How low can the lattice energy of rigid-ion SrGeO₃ be, over all crystal structures?

Ions are modelled as classical hard spheres with central point charges: Sr²⁺ of radius 1.2 Å, Ge⁴⁺ of radius 0.5 Å and O²⁻ of radius 1.4 Å. Two ions that don't overlap have the energy Z_i Z_j/r, with r in Å, so the unit is e²/(4πε₀ Å), about 14.4 eV. The radii only define a model, which needn't reproduce a real compound. Bound E₀, the infimum of the Ewald energy per formula unit over all periodic arrangements with the composition SrGeO₃, at any density and with any cell.

Bounds are rounded outwards (lower ones down, upper ones up), and the separate crystals' energies up. Gaps come from the printed bounds, as does the final percentage saved, which is rounded up.

Onsager spreads each charge over its ion's surface. By Newton's theorem no pair energy changes, and the total with the self-energies Z²/(2R) is a nonnegative field energy. So E₀ ≥ −(4/1.2 + 16/0.5 + 12/1.4)/2 ≈ −(3.3333 + 32 + 8.5714)/2 ≥ −21.96. Shells of like sign may overlap, since that only lowers their repulsion. So the cations' shells can grow by δ if the anions' shrink by δ. The best δ solves 4/(1.2 + δ)² + 16/(0.5 + δ)² = 12/(1.4 − δ)², and δ = 0.54 gives E₀ ≥ −(4/1.74 + 16/1.04 + 12/0.86)/2 ≈ −(2.2989 + 15.3846 + 13.9535)/2 ≥ −15.82.

The contact distances are Sr–Sr 2.4, Sr–Ge 1.7, Sr–O 2.6, Ge–Ge 1, Ge–O 1.9, O–O 2.8, and the radius ratios are 0.86 and 0.36. Each structure type (or its antitype) below has its free parameters tuned within a range and is shrunk until ions touch. Only the nearest shells are listed.
type | O around Sr | O around Ge | touching, to 0.5% | volume (Å³) | E, at most
tilted perovskite (c/a = 2.47) | 3 at 2.60, 6 at 2.80 | 6 at 1.98, 12 at 4.29–4.31 | Sr–O, O–O | 61.3 | −12.532
cubic perovskite | 12 at 2.80, 24 at 4.85 | 6 at 1.98, 24 at 4.43 | O–O | 62.1 | −12.503
ilmenite (c/a = 3.5) | 6 at 2.60, 3 at 3.59 | 3 at 1.90, 3 at 2.27 | Sr–O, Ge–O, O–O | 74.6 | −11.973
BaNiO₃ (c/a = 0.8) | 12 at 2.86–2.88, 15 at 4.93–4.94 | 6 at 1.98, 6 at 3.80 | O–O | 65.8 | −11.599
The first is R-3c (hexagonal axes) with a = 5.566 and c/a = 2.465, Sr at (0, 0, 1/4), Ge at (0, 0, 0), O at (0.468, 0, 1/4). Separate crystals, SrO (CsCl type, −2.7118) + GeO₂ (rutile type, −9.6114), give −12.323.
The tilted perovskite type lies 3.288 above the better smearing bound. No shells overlap in it, so all of that is field energy.

More generally, replace each pair energy by a smooth h_ij(r) that is no larger beyond contact. If the matrix of Fourier transforms ĥ_ij(k) is positive semidefinite, the sum of h over all pairs and self-pairs is a sum of squares over k, so E₀ ≥ −[h_SrSr(0) + h_GeGe(0) + 3h_OO(0)]/2. A semidefinite program takes h_ij as a Gaussian-smoothed pair energy plus a polynomial in r² times a Gaussian, and interval arithmetic verifies it. Its dual is the relaxed optimum, a set of neighbour shells (uncertified, and counted only above 0.02 neighbours) that no crystal need have. Gaps are relative to the best lattice energy found.
method | O touching Sr | O touching Ge | h_SrSr(0), h_GeGe(0), h_OO(0) | lower bound | gap | seconds (per Gaussian width)
ionic radii | – | – | 3.333, 32.000, 2.857 | −21.96 | 75% | –
shifted radii | – | – | 2.299, 15.385, 4.651 | −15.82 | 26% | –
degree 3 | 2.82 | 8.7 | 1.965, 11.533, 4.696 | −13.80 | 10% | 0.9
degree 7 | 3.1 | 7.65 | 1.8852, 11.2554, 4.5512 | −13.398 | 6.9% | 1.4
degree 15 | 3.32 | 7.5 | 1.885, 11.296, 4.513 | −13.360 | 6.6% | 2.1
degree 23 | 3.32 | 7.5 | 1.8844, 11.2954, 4.5122 | −13.359 | 6.6% | 4.9
So −13.359 ≤ E₀ ≤ −12.532.

nearest shells | relaxed optimum | tilted perovskite type
Sr around Sr | 0.87 at 4.54, 6.09 at 7.77 | 6 at 3.94, 12 at 5.57–5.59
Ge around Sr | 4.19 at 3.85, 7.54 at 6.00 | 8 at 3.41–3.43, 24 at 6.53–6.56
O around Sr | 3.32 at 2.60, 6.17 at 4.30 | 3 at 2.60, 6 at 2.80
Ge around Ge | 10.7 at 3.17, 2.08 at 3.84 | 6 at 3.94, 12 at 5.57–5.59
O around Ge | 7.5 at 1.90, 19.1 at 3.56 | 6 at 1.98, 12 at 4.29–4.31
O around O | 12.5 at 2.80, 9.94 at 4.22 | 8 at 2.80, 2 at 3.70
Without the hard cores between like charges, the bound falls to −14.15, and the optimum has O–O pairs at 2.27.

So forming SrGeO₃ from the separate crystals above can save at most 8.5% of their lattice energy.